Frustrating spins 1 on a strip of 4 edge-sharing triangles

All 6 sites have spin s = 1. H = Σ J Sᵢ·Sⱼ over 9 bonds:
J = 1 on 1–3, 2–3, 2–4, 3–5, 4–5, 4–6
J = x on 1–2, 3–4, 5–6
As x rises from 0, bound the first point x* at which the ground state's total spin changes.

Bounds are rounded outwards (lower ones down, upper ones up), and the intercepts and slopes of the states' lines are rounded up. Percentages come from the printed bounds.

Write H = A + xB. For x ≤ 0, Lieb–Mattis applies to the sublattices {1,2,5,6} and {3,4}, of spins 4×1 = 4 and 2×1 = 2, so S = 2. Let E be the lowest energy with S = 2, and F that of the other 6 sectors. Certified diagonalization (<0.1 s) gives, at x = 0:
S | multiplets | energy ≥ | slope ⟨B⟩ ≤
0 | 15 | −6.395 | 0.597
1 | 36 | −7.185 | 1.637
2 | 40 | −7.884 | 2.752
3 | 29 | −5.610 | 2.786
4 | 15 | −2.584 | 2.796
5 | 5 | 1.267 | 2.867
The one sector left out has energy ≥ 5.999.

Split B into solvable pieces:
  S₁·S₂ ≥ −1×(1 + 1) = −2; likewise S₅·S₆
  S₃·S₄ ≥ −1×(1 + 1) = −2
So B ≥ −2×2 − 2 = −6. By Weyl, F ≥ −7.185 − 6x while E's state at x = 0 gives E ≤ −7.883 + 2.752x, so x* ≥ 0.698/8.752 ≥ 0.0797.

E and F are concave, so they lie above their chords and below their states' lines ⟨A⟩ + x⟨B⟩. The spin holds while one of E's lines is under F's chords, and has changed once one of F's lines is under E's chords. A coarse scan first finds the spin changed at x = 0.5, so start there.
x = 0.5: E ≥ −6.581 with line −7.762 + 2.366x, and F ≥ −6.668 (S = 1) with line −6.814 + 0.294x.
  −7.762 + 2.366x minus F's chord is −0.577 at 0 and 0.089 at 0.5, so x* ≥ 0.5×0.577/0.666 ≥ 0.433.
  −6.814 + 0.294x minus E's chord is 1.07 at 0 and −0.086 at 0.5, so x* ≤ 0.5×1.07/1.156 ≤ 0.463.
x = 0.45: E ≥ −6.7004 with line −7.7979 + 2.4391x, and F ≥ −6.6875 (S = 1) with line −6.9039 + 0.4813x.
  [0, 0.45] is safe: at worst, at 0.45, −6.700 < −6.688.
  −7.7979 + 2.4391x minus F's chord is −0.012805 at 0.45 and 0.08965 at 0.5, so x* ≥ 0.45 + 0.05×0.012805/0.102455 ≥ 0.4562.
  −6.9039 + 0.4813x minus E's chord is 0.013085 at 0.45 and −0.08225 at 0.5, so x* ≤ 0.45 + 0.05×0.013085/0.095335 ≤ 0.4569.

So 0.4562 ≤ x* ≤ 0.4569. The width is 0.15% of the lower end, and Weyl's bound reached 17% of that end. To first order in x, S = 1 would cross at (−7.185 + 7.884)/(2.752 − 1.637) ≈ 0.627. Classical spins start to cant near 0.423. Further diagonalization finds a ground state with S = 1 at x = 0.458 and 0.5; S = 0 at x = 1, 1.5, 2, 3, 5 and 10.